The fourth gap of the optical superlattice −3 cos 2x − 8 cos 8x

An atom on the infinite line has H = −d²/dx² + V with V = −3 cos 2x − 8 cos 8x, of period π, in recoil units. Bound the gap between bands 4 and 5.

Bounds are rounded outwards (lower ones down, upper ones up). Percentages, and bounds on the gap for this V, come from the printed numbers.

V is even, so by Floquet theory gap n lies between the levels aₙ and bₙ that grow out of cos nx and sin nx. Here they are a₄ and b₄, of period π. Adding the amplitudes gives V ≥ v = −11.

a₄ is the third level among 1, cos 2x, cos 4x, …, where
V × 1 = −3 cos 2x − 8 cos 8x
V cos 2x = −1.5 − 1.5 cos 4x − 4 cos 6x − 4 cos 10x
V cos 4x = −1.5 cos 2x − 4 cos 4x − 1.5 cos 6x − 4 cos 12x
Twice the mean of f(H − E)g, for f and g up to cos 4x, is the matrix

  [−2E, −3, 0]
  [−3, 4 − E, −1.5]
  [0, −1.5, 12 − E]

At E = 12.29 its pivots in Gaussian elimination (exact in sign) are −24.6, −7.92 and −0.00605. As three are negative, min–max gives a₄ < 12.29. On the omitted waves H − E ≥ q² + v − E, where q ≥ 6 is the wave number. So the Schur complement is at least the matrix minus Σ uuᵀ/(q² + v − E), with u each wave's column of couplings. For the lower bound take E = 12.11:

omitted | u | denominator
cos 6x | (0, −4, −1.5) | 36 − 11 − 12.11 = 12.89
cos 8x | (−8, 0, 0) | 64 − 11 − 12.11 = 40.89
cos 10x | (0, −4, 0) | 100 − 11 − 12.11 = 76.89
cos 12x | (0, 0, −4) | 144 − 11 − 12.11 = 120.89

The entries that change are
(1, 1): −24.22 − 64/40.89 ≈ −25.785175
(2, 2): −8.11 − 16/12.89 − 16/76.89 ≈ −9.559362
(2, 3): −1.5 − 6/12.89 ≈ −1.965477
(3, 3): −0.11 − 2.25/12.89 − 16/120.89 ≈ −0.416906

The pivots become −25.8, −9.21 and 0.00253. As only two are negative, a₄ ≥ 12.11.

b₄ is the second level among sin 2x, sin 4x, sin 6x, …, where
V sin 2x = −1.5 sin 4x + 4 sin 6x − 4 sin 10x
V sin 4x = −1.5 sin 2x + 4 sin 4x − 1.5 sin 6x − 4 sin 12x
V sin 6x = 4 sin 2x − 1.5 sin 4x − 1.5 sin 8x − 4 sin 14x
Up to sin 6x the matrix is

  [4 − E, −1.5, 4]
  [−1.5, 20 − E, −1.5]
  [4, −1.5, 36 − E]

At E = 19.94 its pivots are −15.9, 0.201 and −0.440. As two are negative, b₄ < 19.94. For the lower bound take E = 19.79:

omitted | u | denominator
sin 8x | (0, 0, −1.5) | 64 − 11 − 19.79 = 33.21
sin 10x | (−4, 0, 0) | 100 − 11 − 19.79 = 69.21
sin 12x | (0, −4, 0) | 144 − 11 − 19.79 = 113.21
sin 14x | (0, 0, −4) | 196 − 11 − 19.79 = 165.21

The entries that change are
(1, 1): −15.79 − 16/69.21 ≈ −16.02118
(2, 2): 0.21 − 16/113.21 ≈ 0.06867
(3, 3): 16.21 − 2.25/33.21 − 16/165.21 ≈ 16.04540

The pivots become −16.0, 0.209 and 0.241. As only one is negative, b₄ ≥ 19.79.

So 7.5 ≤ b₄ − a₄ ≤ 7.83. With other numbers of waves in each sector:

waves | a₄ | b₄ | uncertainty/gap | time
3 | [12.11, 12.29] | [19.79, 19.94] | 4.3% | 3 ms
4 | [12.12, 12.27] | [19.79, 19.94] | 3.9% | 2 ms
5 | [12.12, 12.27] | [19.79, 19.94] | 3.9% | 2 ms
6 | [12.12, 12.26] | [19.8055, 19.8070] | 1.8% | 2 ms
7 | [12.13979, 12.13999] | [19.805627, 19.805674] | 0.0032% | 3 ms
8 | [12.139808, 12.139851] | [19.805627, 19.805673] | 0.0012% | 2 ms
9 | [12.139808, 12.139850] | [19.805627, 19.805673] | 0.0011% | 2 ms
10 | [12.139808, 12.139846] | [19.80562886, 19.80562917] | 0.00050% | 2 ms

The gap therefore lies in [7.66578286, 7.66582117].

Perturbatively, a₄ − b₄ is about twice the amplitude for scattering from wave number −4 to 4. Keeping only forward steps:
−4 → −2 → 0 → 2 → 4: (−1.5)×(−1.5)×(−1.5)×(−1.5)/(12×16×12) ≈ 0.00220
−4 → 4: −4
Twice their sum is about −8.00, which is 1.04 times the true value.

Changing one amplitude:

amplitude of cos 8x | a₄ − b₄
8 | [7.68, 7.69]
0 | [0.00432, 0.00433]
−4 | [−3.84, −3.83]
−8 | [−7.67, −7.66]
−16 | [−15.3, −15.2]
−24 | [−22.8, −22.7]

The change of sign proves that gap 4 closes for some amplitude between −4 and 0.